Freezing one spin at a time: a lower bound for a seven-site cluster with 16 bonds in the Hubbard model

The seven sites have one orbital each, and the 16 bonds are 1–2–…–7, 1–3, 1–6, 1–7, 2–6, 2–7, 3–5, 3–7, 4–6, 4–7 and 5–7. The Hamiltonian is H = −t Σ hᵢⱼ + U Σ nᵢ↑nᵢ↓, where hᵢⱼ = Σσ (c†ᵢσ cⱼσ + h.c.) hops along a bond. Here t = 1 and U = 8, so energies are in units of t.

We bound E₀, the lowest energy of this finite lattice model with six electrons, from below using only 7×7 matrices.

Bounds are rounded outwards (lower ones down, upper ones up), unless marked “about”. Gaps and percentages come from the printed numbers.

The one-electron levels are −4.654, −1, 0, 1 (twice), 1.252 and 2.402, so six free electrons close a shell below a gap of 1.000. Minimizing the one-body part and the interaction separately gives about −11.31. From above, the best determinant found, with Sᶻ = 1, gives −4.666 and a Lanczos vector of spin 0 over 1225 determinants gives E₀ ≤ −5.713, a correlation energy of 1.047.

Every multiplet has a state with three electrons of each spin. Write H = H↑ + H↓, where H↑ has the up spins' one-body terms and half of the interaction. The down electrons don't move in H↑ (a Falicov–Kimball model), so its minimum is found by freezing them on three sites, raising those by 4, and filling the lowest three levels. H↓ has the same minimum. There are 35 patterns, in 8 symmetry classes, and all were bounded in interval arithmetic in <0.01 s. A bond is cut if just one of its ends holds a frozen electron.

frozen on | equivalent patterns | bonds cut | moving electrons there | energy ≥
{1, 4, 7} | 4 | 10 | 0.25 | −3.6612
{1, 2, 4} | 4 | 10 | 0.27 | −3.1231
{3, 6, 7} | 1 | 12 | not unique | −3.0931
{1, 3, 6} | 4 | 10 | 0.22 | −3.0640
{1, 3, 4} | 8 | 9 | 0.25 | −3.0473
{1, 3, 7} | 8 | 9 | 0.23 | −2.9300
{1, 2, 7} | 2 | 8 | 0.40 | −2.9288
{1, 2, 3} | 4 | 7 | 0.31 | −2.5223

With {1, 4, 7} frozen, the filled levels are −3.425, −0.236 and 0, and the next is 1.848. Before rounding, the filled levels add up to the table's first energy, so E₀ ≥ 2×(−3.6612) = −7.3224. That closes 71% of the distance from −11.31 to the upper bound and leaves 154% of the correlation energy.

Nothing yet makes the frozen and the moving electrons share one density, as the two spins do at Sᶻ = 0 in any multiplet. Adding Σ wᵢ(nᵢ↑ − nᵢ↓) to H↑ and subtracting it from H↓ leaves H unchanged, and keeps the halves mirror images. A moving electron now pays wᵢ and a frozen one −wᵢ. The table gives mean densities per spin and site for the pattern above, each rounded on its own, and tuned values of w, with w₁ = 0.

equivalent sites | frozen | moving | trial state | w
1, 2, 4, 5 | 1/2 | 0.37 | 0.42 | 0
3, 6 | 0 | 0.72 | 0.41 | 0.05
7 | 1 | 0.09 | 0.51 | −0.35

lowest patterns now | bonds cut | filled levels' sum ≥ | Σw over the pattern | energy ≥
{1, 3, 6} | 10 | −3.1788 | 0.1 | −3.2788
{1, 3, 4} | 9 | −3.2276 | 0.05 | −3.2776
{1, 4, 7} | 10 | −3.6228 | −0.35 | −3.2728
{1, 2, 4} | 10 | −3.2186 | 0 | −3.2186
{3, 6, 7} | 12 | −3.1228 | −0.25 | −2.8728
{1, 2, 3} | 7 | −2.7589 | 0.05 | −2.8089

So E₀ ≥ 2×(−3.2788) = −6.5576, and the gap shrinks by 48%, to 81% of the correlation energy. For other U and electron numbers N the same steps give:

U | N | a lowest pattern at w = 0 | bonds cut | E₀ ≥ | with tuned w | E₀ ≤ (determinant)
−4 | 6 | {1, 3, 6} | 10 | −19.021 | −18.593 | −17.378
0.5 | 6 | {1, 4, 7} | 10 | −10.854 | −10.615 | −10.586
2 | 6 | {1, 4, 7} | 10 | −9.723 | −8.968 | −8.441
4 | 6 | {1, 4, 7} | 10 | −8.647 | −7.843 | −6.325
16 | 6 | {1, 4, 7} | 10 | −6.049 | −5.369 | −3.399
8 | 2 | {1} | 4 | −8.769 | −8.602 | −8.119
8 | 4 | {3, 6} | 10 | −9.609 | −8.903 | −7.538
8 | 8 | {1, 2, 3, 7} | 7 | 0.900 | 1.430 | 3.198
8 | 10 | {1, 3, 4, 6, 7} | 8 | 17.319 | 17.700 | 18.346
8 | 12 | {1, 2, 3, 4, 5, 6} | 6 | 35.240 | 35.688 | 36.237